Proving Temple's hypothesis for ¹A₁, ³A₁ and ³B₂ in two electrons on charges 1/2, 1 and 1/2 (isosceles triangle with apex angle 90°, R = 4 bohr)

Two electrons move in the continuum around fixed point charges: X(1) and X(3) are each a distance R from X(2), at an angle of 90°, where R = 4. In atomic units Ĥ = h₁ + h₂ + 1/r₁₂, with h = −∇²/2 − (1/2)/r_X(1) − 1/r_X(2) − (1/2)/r_X(3). Energies omit the Coulomb energy among the centres, 2·(1/2)/4 + (1/4)/5.657 ≈ 0.294. The point group is C2v, with X(1) at (0, 2.83, −1.41), X(2) at (0, 0, 1.41) and X(3) at (0, −2.83, −1.41). In each of the sectors ¹A₁ (totally symmetric), ³A₁ and ³B₂ (transforming like y), the levels are E₀ ≤ E₁ ≤ …, with each multiplet counted once. How much repulsion must a bound on E₁ keep for Temple's inequality to bound E₀?

Bounds are rounded outwards (lower ones and ρ down, upper ones up). Gaps and widths come from the printed numbers, and the gaps are rounded up.

For a normalized ψ of K symmetrized correlated Gaussians, λ = ⟨Ĥ⟩ is an upper bound and r = (Ĥ − λ)ψ is the residual. If λ < ρ ≤ E₁, then (Ĥ − E₀)(Ĥ − ρ) ≥ 0, which gives Temple's E₀ ≥ λ − ‖r‖²/(ρ − λ). Even with half its kinetic energy, h is certified to stay above −1.34. So with T the electrons' kinetic energy and any s > 0, Ĥ + c ≥ (T + s)/2 for c = 2.68 + s/2. Dividing the product by Ĥ + c discounts the residual's short wavelengths, and gives the weighted bound E₀ ≥ λ − μ(ρ + c)/(ρ − λ) for a certified μ ≥ 2⟨r|(T + s)⁻¹|r⟩. Both norms are rounded up far enough to cover the rounding of λ.

The states of h below −0.09 are counted by the eigenvalues above 1 of its Birman–Schwinger kernel. Expanding that in 1518 Sturmians, with a bound on the rest, shows that eigenvalue number 31 is at most 0.979, so there are only 30: 13×a₁ + 7×b₂ + 7×b₁ + 3×a₂. Gaussian orbitals |i⟩ approximate those, and b₂ + 3×a₁ + 2×b₁ + a₂ more allow for correlation. Bounds on their residuals prove h ≥ Σ eᵢ|i⟩⟨i| − 0.09(1 − P), where P projects on all 37. These are the main ones used below, with their radius about the centre of charge, their mean inverse distance from each kind of centre (which shows where they sit) and their e:

orbital | √⟨r²⟩ | ⟨1/r_X(1)⟩ | ⟨1/r_X(2)⟩ | e
1a₁ | 2.14 | 0.26 | 0.98 | −0.7555
2a₁ | 3.59 | 0.38 | 0.35 | −0.4395
1b₂ | 3.81 | 0.39 | 0.28 | −0.4216
3a₁ | 5.4 | 0.19 | 0.30 | −0.2873
2b₂ | 5.3 | 0.23 | 0.25 | −0.2413
4a₁ | 5.9 | 0.22 | 0.19 | −0.2276
5a₁ | 6.3 | 0.20 | 0.22 | −0.2094
6a₁ | 7.5 | 0.16 | 0.18 | −0.1934
3b₂ | 8.1 | 0.17 | 0.16 | −0.1901
7a₁ | 10 | 0.12 | 0.16 | −0.1521
8a₁ | 9.0 | 0.15 | 0.14 | −0.1357
4b₂ | 9.7 | 0.14 | 0.14 | −0.1336
5b₂ | 10 | 0.13 | 0.13 | −0.1292
6b₂ | 9.9 | 0.12 | 0.12 | −0.1236
7b₂ | 14 | 0.10 | 0.10 | −0.1104

Without repulsion a configuration has its bare energy, the sum of its e. A state with an electron outside P is only known to lie above −0.7555 − 0.09 = −0.8455, a ceiling on every bound from these orbitals. Bazley's projection restores part of the repulsion: by Cauchy–Schwarz, 1/r₁₂ is at least the operator that is (Q r₁₂ Q)⁻¹ on a set Q of configurations and 0 elsewhere, so that replacement lowers every level. A bound is set either by an eigenvalue of the matrix inside Q or by something left outside. Q starts from the lowest two configurations. Each later step adds the lowest one outside if that holds the bound down, and otherwise the one that gains most at that step. The first few give a certificate: with their bare energies D on a diagonal and a rounded matrix M ≥ Q r₁₂ Q, completing squares in D + M⁻¹ − x leaves as many negative ones as there are eigenvalues below x. That is done with the exact M⁻¹ and shown rounded, without terms under 0.0005, and rounding M and x can leave it a little below the table's row for the same configurations. The conclusions use each table's last row, and not these short certificates. Each table also shows how far below λ the two bounds on E₀ fall with that ρ, rounded up.

¹A₁ has 16·17/2 (a₁⊗a₁) + 8·9/2 (b₂⊗b₂) + 9·10/2 (b₁⊗b₁) + 4·5/2 (a₂⊗a₂) = 227 configurations. With K = 256 (72 s), λ = −1.05198634, ‖r‖² = 0.00330, s = 1, c = 3.18 and μ = 3.81×10⁻⁷.

added to Q | its bare energy | ρ set by | ρ | ρ − λ | Temple gap | weighted gap
nothing |  | 1a₁ 2a₁ | −1.195 | −0.14301366 | no bound | no bound
(1a₁)² | −0.7555 − 0.7555 = −1.5110 | Q's matrix | −1.065 | −0.01301366 | no bound | no bound
1a₁ 2a₁ | −0.7555 − 0.4395 = −1.1950 | 1a₁ 3a₁ | −1.043 | 0.00898634 | 0.368 | 0.00009061
1a₁ 3a₁ | −0.7555 − 0.2873 = −1.0428 | 1a₁ 4a₁ | −0.984 | 0.06798634 | 0.0486 | 0.00001231
1a₁ 4a₁ | −0.7555 − 0.2276 = −0.9831 | 1a₁ 5a₁ | −0.965 | 0.08698634 | 0.0380 | 0.00000971
1a₁ 5a₁ | −0.7555 − 0.2094 = −0.9649 | 1a₁ 6a₁ | −0.949 | 0.10298634 | 0.0321 | 0.00000826
1a₁ 6a₁ | −0.7555 − 0.1934 = −0.9489 | Q's matrix | −0.910 | 0.14198634 | 0.0233 | 0.00000610
all 227 |  | Q's matrix | −0.901 | 0.15098634 | 0.0219 | 0.00000576

In this order it takes two configurations to lift ρ above λ. For the first three, with x = −0.902:

rows of M | rows of M⁻¹, to four decimals | diagonal of D + M⁻¹ − x
2.25  −0.60  −0.51 | 0.4725  0.0669  0.0452 | −0.1365
−0.60  3.98  0.38 | 0.0669  0.2627  −0.0138 | −0.0303
−0.51  0.38  4.77 | 0.0452  −0.0138  0.2156 | 0.0748

The quadratic form is about −0.136(v₁ − 0.490v₂ − 0.331v₃)² + 0.0897(v₃ + 0.094v₂)² + 0.0017v₂². Outside Q nothing is below 1a₁ 4a₁ at −0.9831, so E₁ ≥ −0.9831.

³A₁ has 16·15/2 (a₁⊗a₁) + 8·7/2 (b₂⊗b₂) + 9·8/2 (b₁⊗b₁) + 4·3/2 (a₂⊗a₂) = 190 configurations. With K = 256 (69 s), λ = −0.9580965, ‖r‖² = 0.00367, s = 1, c = 3.18 and μ = 7.21×10⁻⁷.

added to Q | its bare energy | ρ set by | ρ | ρ − λ | Temple gap | weighted gap
nothing |  | 1a₁ 3a₁ | −1.043 | −0.0849035 | no bound | no bound
1a₁ 2a₁ | −0.7555 − 0.4395 = −1.1950 | 1a₁ 4a₁ | −0.984 | −0.0259035 | no bound | no bound
1a₁ 3a₁ | −0.7555 − 0.2873 = −1.0428 | Q's matrix | −0.968 | −0.0099035 | no bound | no bound
1a₁ 4a₁ | −0.7555 − 0.2276 = −0.9831 | 1a₁ 5a₁ | −0.965 | −0.0069035 | no bound | no bound
1a₁ 5a₁ | −0.7555 − 0.2094 = −0.9649 | 1a₁ 6a₁ | −0.949 | 0.0090965 | 0.404 | 0.0001769
1a₁ 6a₁ | −0.7555 − 0.1934 = −0.9489 | 1a₁ 7a₁ | −0.908 | 0.0500965 | 0.0733 | 0.0000327
1a₁ 7a₁ | −0.7555 − 0.1521 = −0.9076 | 1a₁ 8a₁ | −0.892 | 0.0660965 | 0.0556 | 0.0000250
all 190 |  | Q's matrix | −0.847 | 0.1110965 | 0.0331 | 0.0000152

In this order it takes four configurations to lift ρ above λ. For the first four, with x = −0.842:

rows of M | rows of M⁻¹, to four decimals | diagonal of D + M⁻¹ − x
4.41  −0.26  −0.36  −0.69 | 0.2323  0.0126  0.0118  0.0243 | −0.1207
−0.26  4.96  0.00  −0.08 | 0.0126  0.2023  0.0005  0.0038 | 0.0015
−0.36  0.00  6.20  0.42 | 0.0118  0.0005  0.1626  −0.0094 | 0.0215
−0.69  −0.08  0.42  6.42 | 0.0243  0.0038  −0.0094  0.1590 | 0.0361

The quadratic form is about −0.121(v₁ − 0.104v₂ − 0.098v₃ − 0.202v₄)² + 0.0410(v₄ + 0.155v₂ − 0.170v₃)² + 0.0215(v₃ + 0.130v₂)² + 0.0015v₂². Outside Q nothing is below 1a₁ 6a₁ at −0.9489, so E₁ ≥ −0.9489.

³B₂ has 16·8 (a₁⊗b₂) + 9·4 (b₁⊗a₂) = 164 configurations. With K = 256 (68 s), λ = −0.9422385, ‖r‖² = 0.00323, s = 1, c = 3.18 and μ = 4.53×10⁻⁷.

added to Q | its bare energy | ρ set by | ρ | ρ − λ | Temple gap | weighted gap
nothing |  | 1a₁ 2b₂ | −0.997 | −0.0547615 | no bound | no bound
1a₁ 1b₂ | −0.7555 − 0.4216 = −1.1771 | Q's matrix | −0.952 | −0.0097615 | no bound | no bound
1a₁ 2b₂ | −0.7555 − 0.2413 = −0.9968 | 1a₁ 3b₂ | −0.946 | −0.0037615 | no bound | no bound
1a₁ 3b₂ | −0.7555 − 0.1901 = −0.9456 | 1a₁ 4b₂ | −0.890 | 0.0522385 | 0.0619 | 0.0000199
1a₁ 4b₂ | −0.7555 − 0.1336 = −0.8891 | 1a₁ 5b₂ | −0.885 | 0.0572385 | 0.0565 | 0.0000182
1a₁ 5b₂ | −0.7555 − 0.1292 = −0.8847 | 1a₁ 6b₂ | −0.880 | 0.0622385 | 0.0519 | 0.0000168
1a₁ 6b₂ | −0.7555 − 0.1236 = −0.8791 | 1a₁ 7b₂ | −0.866 | 0.0762385 | 0.0424 | 0.0000138
all 164 |  | ceiling | −0.846 | 0.0962385 | 0.0336 | 0.0000110

In this order it takes three configurations to lift ρ above λ. For the first three, with x = −0.816:

rows of M | rows of M⁻¹, to four decimals | diagonal of D + M⁻¹ − x
4.45  −0.43  −0.85 | 0.2312  0.0189  0.0245 | −0.1299
−0.43  5.21  0.04 | 0.0189  0.1935  0.0010 | 0.0127
−0.85  0.04  7.98 | 0.0245  0.0010  0.1279 | −0.0017

The quadratic form is about −0.130(v₁ − 0.146v₂ − 0.189v₃)² + 0.0154(v₂ + 0.299v₃)² + 0.0016v₃². Outside Q nothing is below 1a₁ 4b₂ at −0.8891, so E₁ ≥ −0.8891.

Below, E₀ is enclosed by λ and the smallest gap. Separate Ritz calculations bound E₁ from above. The width of E₀'s enclosure is given relative to the ionization energy (the ion's ground energy, from a separate trial function, less this level's upper bound: −0.755 + 1.051 = 0.296 for ¹A₁, −0.755 + 0.958 = 0.203 for ³A₁, −0.755 + 0.942 = 0.187 for ³B₂).

sector | leading configurations of E₀ → E₁ (uncertified) | E₀ | width | E₁ | E₁ − E₀
¹A₁ | (1a₁)² (64%) → 1a₁ 2a₁ (42%) | [−1.05199210, −1.05198634] | 0.0019% | [−0.901, −0.890] | [0.150, 0.162]
³A₁ | 1a₁ 2a₁ (91%) → 1a₁ 3a₁ (64%) | [−0.9581117, −0.9580965] | 0.0075% | [−0.847, −0.845] | [0.111, 0.114]
³B₂ | 1a₁ 1b₂ (91%) → not identified | [−0.9422495, −0.9422385] | 0.0059% | [−0.846, −0.819] | [0.096, 0.124]

The second Ritz value of ψ's Gaussians, −0.843 in ³A₁ and −0.816 in ³B₂, is above E₁ and would be a false ρ. The lowest triplet is ³A₁, as the same methods give ³B₂ ≥ −0.9422495, ³B₁ ≥ −0.8623 and at least −0.8455 in every other sector.